Ground-state conditions on ⟨X⟩ for the transverse-field Ising antiferromagnet on the anisotropic triangular lattice, J = (1, 0.6), h = 6

Spins 1/2 with Pauli matrices X, Y, Z sit on the infinite anisotropic triangular lattice. Its 2D cell has one site (A), and A(0,1) is A shifted by (0,1) cells. Each cell's three bonds form two symmetry classes:
class 1, J₁ = 1: A–A(0,1), A–A(1,−1) (making a connected net)
class 2, J₂ = 0.6: A–A(1,0) (making chains)
H = Σ J ZᵢZⱼ − h Σ Xᵢ counts each bond once, with h = 6. Bound x, the mean of ⟨X⟩ over the sites, from both sides, for every periodic state that has the least energy per site, e.

Bounds and ranges are rounded outwards (lower ends down, upper ends up). Widths and percentages come from the printed numbers.

Let z₁, z₂ be the means of ⟨ZZ⟩ over each class and x that of ⟨X⟩ over the sites. Then e = 2z₁ + 0.6 z₂ − 6x. A ground state is stationary, ⟨[H, O]⟩ = 0 for any local O. It is also stable, ⟨P†[H, P]⟩ ≥ 0, as no local operator P can lower its energy (Bratteli–Kishimoto–Robinson). Both conditions are linear in the state, so they survive averaging over symmetries.

Call A site 0 and its neighbours A(0,1), A(0,−1), A(1,−1), A(−1,1), A(1,0), A(−1,0) sites 1 to 6. Then
  [H, Z₀]/2i = 6Y₀
  [H, Y₀]/2i = −6Z₀ − X₀Z₁ − X₀Z₂ − X₀Z₃ − X₀Z₄ − 0.6 X₀Z₅ − 0.6 X₀Z₆
For P = aZ₀ + ibY₀, stability reads a²(6x) + 2ab(6) + b²(6x − 4z₁ − 1.2 z₂) ≥ 0 for all real a and b. So x > 0 and, since |⟨ZZ⟩| ≤ 1, the determinant gives 6x² + 5.2 x ≥ 6. That alone proves x ≥ 0.656.
Stationarity of Y₀Z₁, with equivalent strings merged, is
  −x + 6⟨Y₀Y₁⟩ − 6z₁ − ⟨X₀Z₁Z₂⟩ − ⟨X₀Z₁Z₃⟩ − ⟨X₀Z₁Z₄⟩ − 0.6 ⟨X₀Z₁Z₅⟩ − 0.6 ⟨X₀Z₁Z₆⟩ = 0.

Any state bounds e from above. These repeat a unit along the given cell vectors, perhaps with commuting or disjoint gates on top, so that interval arithmetic can evaluate them on the infinite lattice.
optimized unit | repeated by | e ≤
one unentangled spin | (1,0) (0,1) | −6 + 10⁻⁶
one spin with 3 commuting gates exp(−iθSᶻSᶻ), one a bond, in local axes | (1,0) (0,1) | −6.0864
one 16-site cluster | (4,−4) (2,2) | −6.0653
one 16-site cluster joined by three 4-site gates | (4,−4) (2,2) | −6.0870

The matrix ⟨P†Q⟩ over any list of operators is positive semidefinite in every state. A ground state averaged over symmetries keeps its energy, so entries can be equated under translations and 4 point operations, and many vanish or coincide by spin symmetries and time reversal. Optimizing over the remaining entries, or moments, is a semidefinite program, whose dual certificate is verified in interval arithmetic. The list is centred on A, with 1 included, and reach is the sum of an operator's sites' distances from the centre, in bonds. This positivity uses X, Y, Z to reach 2 (57); H's own bond strings to reach 3 (30); other Pauli strings on bonds to reach 2 (96); products of spins two steps apart to reach 2 (189). Stability uses X, Y, Z to reach 2 (57); bond strings to reach 1 (54). The equations come from those short products O of two listed operators whose commutator needs no new moment. Each row minimizes and maximizes x, and also e where no trial energy is assumed.
row | constraints | moments | equations | x | width, of the possible 2 | e | seconds for x
1 | positivity, and e at most the unentangled state's | 1202 | 0 | 0.943 to 1.000 | 2.9% | ≥ −6.0891 | 4
2 | positivity, and e at most the best trial state's | 1202 | 0 | 0.981 to 0.991 | 0.50% | ≥ −6.0891 | 5
3 | positivity and stationarity, with no trial state | 1202 | 30 | −0.978 to 0.987 | 98% | −6.0891 to 6.1187 | 3
4 | row 3, and stability for P on one site | 1202 | 30 | 0.967 to 0.987 | 1.0% | −6.0891 to −6.0017 | 5
5 | row 3, and stability for sums of one-site operators | 1250 | 42 | 0.985 to 0.987 | 0.10% | −6.0888 to −6.0856 | 5
6 | row 5, with bond strings in those sums | 1478 | 102 | 0.986 to 0.987 | 0.050% | −6.0888 to −6.0885 | 9
7 | row 6 without stationarity | 1478 | 0 | 0.986 to 0.987 | 0.050% | −6.0889 to −6.0884 | 9
8 | row 6, and e at most the best trial state's | 1478 | 102 | 0.986 to 0.987 | 0.050% | ≥ −6.0888 | 11
9 | row 8 with longer lists | 2757 | 241 | 0.986 to 0.987 | 0.050% | ≥ −6.0888 | 69

Row 9 takes three-spin products to reach 2 (405) for positivity and X, Y, Z to reach 3 (111) for stability. The trial energy alone (row 2) leaves a window of 0.01, stability and stationarity alone (row 6) leave 0.001, and together (row 8) they leave 0.001. With no wavefunction at all, the conditions prove e ≤ −6.0885, which beats every trial state here.

The rows' certificates aren't printed. Row 5 gives the best lower bound on e, and row 6 the best upper one. So −6.0888 ≤ e ≤ −6.0885. Diagonalizing 16 sites with periods (4,−4) (2,2) gives an uncertified −6.0891, which the lower bound rules out for the infinite lattice.
The result is 0.986 ≤ x ≤ 0.987, from row 6. The unentangled state has 1.000, which is ruled out, and the best trial state has 0.987. Row 8 also bounds other symmetry-averaged means:
mean | proved range
z₁ | −0.076 to −0.075
z₂ | −0.033 to −0.032
ZZ on A–A(1,1) (2 steps apart) | 0.007 to 0.009
ZZ on A–A(1,−2) (2 steps apart) | 0.016 to 0.019
ZZ on A–A(2,1) (3 steps apart) | −0.004 to 0.003
ZZ on A–A(1,2) (3 steps apart) | −0.005 to 0.002

At other fields, row 6 needs no trial state to give:
h | x | e | width of e's range, relative to its lower end
2 | 0.812 to 0.909 | −2.2523 to −2.2155 | 1.6%
4 | 0.970 to 0.972 | −4.1287 to −4.1272 | 0.036%
8 | 0.992 to 0.993 | −8.0681 to −8.0679 | 0.0025%
10 | 0.994 to 0.995 | −10.0553 to −10.0551 | 0.0020%
14 | 0.997 to 0.998 | −14.0402 to −14.0400 | 0.0014%